A donor with 23 nuclei, in a field

An electron spin 1/2 has H = 800 Sᶻ + Σ A S·I (model values, MHz) with 1 × ²⁰⁹Bi (I = 9/2, A = 60), 4 × ²⁹Si (I = 1/2, A = 50), 6 × ²⁹Si (I = 1/2, A = 6) and 12 × ²⁹Si (I = 1/2, A = 1). Bound the lowest energy E at M = Sᶻ + Σ Iᶻ = −6, 0 and 8.

Bounds are rounded outwards (lower ones down, upper ones up), and the pieces' minima and the coefficients in Hψ/ψ are rounded down. Gains and percentages come from the printed bounds.

A star of bonds has no sign problem, so by Perron–Frobenius each group's total spin K is maximal in the lowest state, K = (9/2, 2, 3, 6). Give each a piece A S·K + βSᶻ − μm, with m = Sᶻ + Kᶻ. These sum to H − μM if Σβ = 800 + 3μ, and then E ≥ μM + the sum of their minima. Their lower Breit–Rabi levels are −A/4 − μm − ½√(A²(K+½)² + 2Aβm + β²), or AK/2 ± β/2 − μm in the stretched states m = ±(K+½). With μ = 0, β = (446, 305, 41, 8) gives E ≥ −369.612 − 208.969 − 30.449 − 7.219 = −616.249 at every M.

Barta's bound is E ≥ min Hψ/ψ for any ψ > 0, with the off-diagonal elements made negative. View a group as 2K qubits with n up, and take ψ = Π zⁿ. To the diagonal energy, flip-flops add −Σ|A|z(2K − n)/2 with the electron up, and −Σ|A|n/(2z) with it down.

M = −6. The basis state Sᶻ = −1/2, Kᶻ = (9/2, −1, −3, −6) gives E ≤ −(800 + 60×9/2 − 50×1 − 6×3 − 1×6)/2 = −498. With μ = −21.4 the minima are:
  A = 60, β = 497, at m = 2: −15 + 42.8 − ½√(300² + 119280 + 497²) ≥ −309.946
  A = 50, β = 254, at m = 1/2: −12.5 + 10.7 − ½√(125² + 12700 + 254²) ≥ −154.150
  A = 6, β = 0, at m = −7/2 (stretched): 9 + 0 − 74.9 ≥ −65.900
  A = 1, β = −15.2, at m = −13/2 (stretched): 3 + 7.6 − 139.1 ≥ −128.500
So E ≥ −309.946 − 154.150 − 65.900 − 128.500 + 128.4 = −530.096. With z = (2.5, 1.5, 0.077, 0.012), Hψ/ψ is at least:
  electron up, Σn = 9: −623.458 + 105n₁ + 62.5n₂ + 3.231n₃ + 0.506n₄, least at (0, 0, 0, 9): −618.904
  electron down, Σn = 10: −203 − 42n₁ − 41.667n₂ − 41.962n₃ − 42.167n₄, least at (0, 0, 0, 10): −624.67
So E ≥ −624.67 by Barta. Diagonalizing 384 states certifies [−521.7738, −521.7737], with ⟨Kᶻ⟩ ≈ (2.89, 0.57, −3.00, −6.00).

M = 0. The basis state Sᶻ = −1/2, Kᶻ = (9/2, 2, 0, −6) gives E ≤ −(800 + 60×9/2 + 50×2 − 1×6)/2 = −582. With μ = −3 the minima are:
  A = 60, β = 417, at m = 4: −15 + 12 − ½√(300² + 200160 + 417²) ≥ −343.606
  A = 50, β = 290, at m = 3/2: −12.5 + 4.5 − ½√(125² + 43500 + 290²) ≥ −197.226
  A = 6, β = 79, at m = −1/2: −1.5 − 1.5 − ½√(21² − 474 + 79²) ≥ −42.396
  A = 1, β = 5, at m = −13/2 (stretched): 3 − 2.5 − 19.5 ≥ −19.000
So E ≥ −343.606 − 197.226 − 42.396 − 19.000 = −602.228. With z = (2.5, 2.5, 2.5, 1), Hψ/ψ is at least:
  electron up, Σn = 15: −773 + 105n₁ + 87.5n₂ + 10.5n₃ + n₄, least at (0, 0, 3, 12): −729.5
  electron down, Σn = 16: −203 − 42n₁ − 35n₂ − 4.2n₃ − n₄, least at (9, 4, 3, 0): −733.6
So E ≥ −733.6 by Barta. Diagonalizing 640 states certifies [−591.4050, −591.4049], with ⟨Kᶻ⟩ ≈ (4.49, 2.00, 0.003, −6.00).

M = 8. The basis state Sᶻ = −1/2, Kᶻ = (9/2, 2, 3, −1) gives E ≤ −(800 + 60×9/2 + 50×2 + 6×3 − 1×1)/2 = −593.5. With μ = −0.5 the minima are:
  A = 60, β = 434, at m = 4: −15 + 2 − ½√(300² + 208320 + 434²) ≥ −361.811
  A = 50, β = 300, at m = 3/2: −12.5 + 0.75 − ½√(125² + 45000 + 300²) ≥ −205.803
  A = 6, β = 40.5, at m = 5/2: −1.5 + 1.25 − ½√(21² + 1215 + 40.5²) ≥ −28.957
  A = 1, β = 24, at m = −1/2: −0.25 − 0.25 − ½√(6.5² − 24 + 24²) ≥ −12.689
So E ≥ −361.811 − 205.803 − 28.957 − 12.689 − 4 = −613.26. With z = (4.3, 5.36, 52, 317), Hψ/ψ is at least:
  electron up, Σn = 23: −4332 + 159n₁ + 159n₂ + 159n₃ + 159n₄, least at (9, 4, 6, 4): −675
  electron down, Σn = 24: −203 − 36.977n₁ − 29.665n₂ − 3.058n₃ − 0.502n₄, least at (9, 4, 6, 5): −675.311
So E ≥ −675.311 by Barta. Diagonalizing 250 states certifies [−602.6388, −602.6387], with ⟨Kᶻ⟩ ≈ (4.49, 2.00, 3.00, −1.00).

Each bound's distance from the upper end of E's enclosure, relative to that end's gain below the basis state. The last two bounds optimize a log ψ that is quadratic in the n's:
M | gain | pieces | Barta | quadratic, lower | quadratic, upper
−6 | 23.7737 | 35% | 433% | −522.35 (2.4%) | −521.7703 (0.014%)
0 | 9.4049 | 115% | 1512% | −595.44 (43%) | −591.4044 (<0.01%)
8 | 9.1387 | 116% | 795% | −605.01 (26%) | −602.6343 (0.048%)